Sturmian bounds for HeH₅⁶⁺ as a pentagonal pyramid

Nuclei 1–5 (charge 1) are at height z = 0, 2.55 from the z axis, at azimuths 0°, 72°, …, 288°; nucleus 6 (charge 2) is at (0,0,1.8). They are held fixed. An electron in ℝ³, at distances r₁, …, r₆ from them, has H = −½Δ − 1/r₁ − … − 1/r₅ − 2/r₆ in atomic units. We enclose its ground energy E.

Bounds are rounded outwards (lower ones down, upper ones up), and the ratios Mv/v up for E's lower bound and down for its upper one. Gaps and percentages of −E come from the printed bounds.

The point group C₅v makes the sites within {1–5} equivalent. The table gives the distances Rᵢⱼ, the potential of the other charges Zⱼ, and ⟨H⟩ (rounded up) in each nucleus's own 1s orbital. Distances, overlaps and matrices are shown rounded, but used unrounded.
site | to 1 | to 2 | to 3 | to 4 | to 5 | to 6 | Σ Zⱼ/Rᵢⱼ | 1s energy
1 | 0 | 2.998 | 4.85 | 4.85 | 2.998 | 3.12 | 1.72 | −2.20
6 | 3.12 | 3.12 | 3.12 | 3.12 | 3.12 | 0 | 1.60 | −3.60
Site 6 gives E ≤ −3.60, and merging all 7 units of charge gives E ≥ −24.5.

In the inner product of −½Δ + k²/2, k/rᵢ = Σₙ Pᵢₙ/n, where Pᵢₙ projects on the n² Sturmians of shell n about site i (hydrogen orbitals, all with exponent k). So H ≥ −k²/2 exactly when K = Σ ZᵢPᵢₙ/n is at most k (Birman–Schwinger). Past shell N, replacing 1/n by 1/(N+1) raises K and gives a lower bound on E, while replacing it by 0 gives an upper bound. As Σₙ Pᵢₙ = 1, either leaves a finite matrix.

For N = 1, K ≤ 3.5 + ½Σ ZᵢPᵢ₁, and that sum's nonzero eigenvalues are those of Mᵢⱼ = S(Rᵢⱼ)Zⱼ, with the overlap S(R) = (1+kR)e^(−kR). For a positive v, the top one lies between the least and greatest (Mv)ᵢ/vᵢ (Collatz–Wielandt). At k = 4.6, S(2.998) = 1.5×10⁻⁵ and the rest are under 0.0005. With v = 1 the greatest ratio is 2.001. So K ≤ 3.5 + 2.001/2 ≤ 4.6, and E ≥ −10.58.
For the upper bound, K ≥ Σ ZᵢPᵢ₁. At k = 1.97, S(2.998) = 0.019, S(3.12) = 0.015 and S(4.85) = 0.00075. With v = 1 on {6} alone the least ratio is 2.000. So K reaches 2.000 ≥ 1.97, and E ≤ −1.94045.

More shells, with k tuned, give these bounds in interval arithmetic. Only functions invariant under C₅v are needed, as the ground state is positive.
N | functions | tail 7/(N+1) | lower | upper | gap/(−E) | time
1 | 2 | 7/2 | −10.2 | −2.0 | 228% | 10 ms
2 | 7 | 7/3 | −6.73 | −2.05 | 130% | 10 ms
3 | 16 | 7/4 | −5.29 | −2.30 | 83% | 10 ms
4 | 30 | 7/5 | −4.52 | −2.70 | 51% | 10 ms
6 | 78 | 1 | −3.90 | −3.29 | 17% | 20 ms
8 | 162 | 7/9 | −3.74 | −3.46 | 7.8% | 40 ms
12 | 473 | 7/13 | −3.656 | −3.559 | 2.7% | 0.2 s
16 | 1040 | 7/17 | −3.634 | −3.587 | 1.3% | 1.1 s
20 | 1940 | 1/3 | −3.626 | −3.599 | 0.75% | 4.4 s
From N = 12 to 20 the gap falls like N^−2.5. At N = 20 the printed upper bound still doesn't beat site 6's single orbital, −3.60. An uncertified Ritz calculation in 303 Gaussians gives −3.615.

A cut only misprices the weight beyond it. Here, uncertified, are the N = 20 trial state's weights ⟨Pᵢₙ⟩ in percent, the Gaussians' ⟨1/rᵢ⟩ = −∂E/∂Zᵢ, and the same derivative of the N = 2 lower bound.
site | n=1 | 2 | 3 | 4 | 5 | 6 | 7 | 8 | n>8 | ⟨1/rᵢ⟩ | at N=2
1 | <0.1 | 0.3 | 2.2 | 9.7 | 21.8 | 22.7 | 11.5 | 7.2 | 24.6 | 0.326 | 1.22
6 | 89.7 | 9.5 | 0.7 | 0.1 | <0.1 | <0.1 | <0.1 | <0.1 | <0.1 | 1.97 | 3.67
So ⟨−½Δ⟩ ≈ −3.615 + 5×0.326 + 2×1.97 ≈ 2.0. Cutting only some sites from 12 shells to 2 drops the lower bound from −3.656 to −6.723 for {1–5} (85% of −E) and −3.656 for {6} (the same to these digits).

Taking one nucleus away, with the others fixed, releases its repulsion less the rise in E:
removed | N | new E | repulsion lost | net energy released
1 | 10 | [−3.35, −3.21] | [1.720, 1.721] | [1.30, 1.48]
6 | 16 | [−1.7787, −1.7750] | [3.203, 3.204] | [1.352, 1.384]
These bounds don't decide whether losing 1 or 6 releases most.